Freezing one spin at a time: a lower bound for a C₁₂H₁₀ dianion with two pentagons in the Hubbard model

The neutral parent is C₁₂H₁₀, with the SMILES C=C1C=C2C(=C)C(=C)C=C2C1=C. Its 12 carbons, numbered in that order, have one π orbital each, and the 13 bonds are 1–2–3–4–5–6, 7–8, 9–10–11–12, 2–11, 4–10, 5–7 and 7–9. The Hamiltonian is H = −Σ tᵢⱼhᵢⱼ + U Σ nᵢ↑nᵢ↓, where hᵢⱼ = Σσ (c†ᵢσ cⱼσ + h.c.) hops along a bond. The hopping tᵢⱼ is 1.1 on 1–2, 3–4, 5–6, 7–8, 9–10 and 11–12, and 0.9 on the other bonds, with U = 2.

We bound E₀, the lowest energy of this finite lattice model with 14 π electrons, from below using only 12×12 matrices.

Bounds are rounded outwards (lower ones down, upper ones up), unless marked “about”. Gaps and percentages come from the printed numbers.

The Hückel levels are −2.418, −1.824, −1.318, −1.047, −0.841, −0.360, 0.462, 0.556, 0.868, 1.793, 2.053 and 2.076, so 14 free electrons close a shell below a gap of 0.094. Minimizing the one-body part and the interaction separately gives about −10.69. From above, the best determinant found, with Sᶻ = 1, gives −6.682 and a Lanczos vector of spin 1 over 627,264 determinants gives E₀ ≤ −7.321, a correlation energy of 0.639.

Every multiplet has a state with seven electrons of each spin. Write H = H↑ + H↓, where H↑ has the up spins' one-body terms and half of the interaction. The down electrons don't move in H↑ (a Falicov–Kimball model), so its minimum is found by freezing them on seven atoms, raising those by 1, and filling the lowest seven levels. H↓ has the same minimum. There are 792 patterns, in 396 symmetry classes, and all were bounded in interval arithmetic in 0.04 s. These are the lowest eight and the highest two. A bond is cut if just one of its ends holds a frozen electron.

frozen on | equivalent patterns | bonds cut | moving electrons there | energy ≥
{1, 2, 4, 5, 6, 7, 11} | 2 | 7 | 3.03 | −4.0007
{2, 4, 5, 6, 7, 11, 12} | 2 | 7 | 3.04 | −3.9924
{1, 2, 3, 4, 5, 7, 11} | 2 | 6 | 3.07 | −3.9331
{2, 4, 5, 6, 7, 10, 12} | 2 | 9 | 3.08 | −3.9305
{1, 2, 4, 6, 7, 10, 11} | 2 | 9 | 3.06 | −3.9266
{1, 3, 4, 5, 6, 7, 11} | 2 | 8 | 3.10 | −3.9171
{1, 2, 3, 4, 6, 7, 11} | 2 | 8 | 3.10 | −3.9159
{2, 4, 5, 6, 7, 10, 11} | 2 | 7 | 3.08 | −3.9154
{1, 2, 3, 6, 8, 9, 12} | 2 | 7 | 3.57 | −3.4520
{1, 3, 4, 6, 8, 9, 12} | 2 | 9 | 3.56 | −3.4342

With {1, 2, 4, 5, 6, 7, 11} frozen, the filled levels are −1.926, −1.167, −0.887, −0.583, −0.244, 0.193 and 0.612, and the next is 1.346. Before rounding, the filled levels add up to the table's first energy, so E₀ ≥ 2×(−4.0007) = −8.0014. That closes 80% of the distance from −10.69 to the upper bound and leaves 106% of the correlation energy.

Nothing yet makes the frozen and the moving electrons share one density, as the two spins do at Sᶻ = 0 in any multiplet. Adding Σ wᵢ(nᵢ↑ − nᵢ↓) to H↑ and subtracting it from H↓ leaves H unchanged, and keeps the halves mirror images. A moving electron now pays wᵢ and a frozen one −wᵢ. The table gives mean densities per spin and atom for the pattern above, each rounded on its own, and tuned values of w, with w₁ = 0.

equivalent atoms | frozen | moving | trial state | w
1, 8 | 1/2 | 0.63 | 0.59 | 0
2, 7 | 1 | 0.45 | 0.57 | −0.09
3, 9 | 0 | 0.79 | 0.60 | −0.02
4, 10 | 1/2 | 0.58 | 0.60 | −0.04
5, 11 | 1 | 0.45 | 0.56 | −0.1
6, 12 | 1/2 | 0.59 | 0.58 | −0.02

lowest patterns now | bonds cut | filled levels' sum ≥ | Σw over the pattern | energy ≥
{1, 2, 3, 4, 6, 7, 11} | 8 | −4.2072 | −0.36 | −3.8472
{1, 2, 3, 4, 6, 7, 10} | 8 | −4.1471 | −0.3 | −3.8471
{2, 5, 6, 7, 8, 10, 12} | 9 | −4.2062 | −0.36 | −3.8462
{1, 3, 4, 6, 7, 8, 10} | 8 | −4.0553 | −0.21 | −3.8453
{3, 5, 6, 8, 9, 10, 11} | 9 | −4.1426 | −0.3 | −3.8426
{3, 6, 7, 8, 9, 10, 11} | 7 | −4.1308 | −0.29 | −3.8408

So E₀ ≥ 2×(−3.8472) = −7.6944, and the gap shrinks by 45%, to 58% of the correlation energy. For other U and electron numbers N the same steps give:

U | N | a lowest pattern at w = 0 | bonds cut | E₀ ≥ | with tuned w | E₀ ≤ (determinant)
−4 | 14 | {1, 3, 4, 6, 8, 9, 11} | 11 | −35.684 | −35.593 | −33.284
0.5 | 14 | {2, 4, 5, 6, 7, 11, 12} | 7 | −12.884 | −12.769 | −12.625
4 | 14 | {1, 2, 4, 5, 6, 7, 11} | 7 | −2.370 | −1.951 | 0.325
8 | 14 | {1, 2, 4, 5, 6, 7, 11} | 7 | 7.290 | 7.778 | 10.792
16 | 14 | {4, 5, 6, 7, 9, 10, 11} | 4 | 24.355 | 24.770 | 27.679
2 | 12 | {1, 3, 5, 8, 9, 11} | 12 | −10.985 | −10.958 | −9.620
2 | 16 | {2, 4, 5, 6, 7, 8, 10, 11} | 6 | −4.171 | −3.695 | −2.914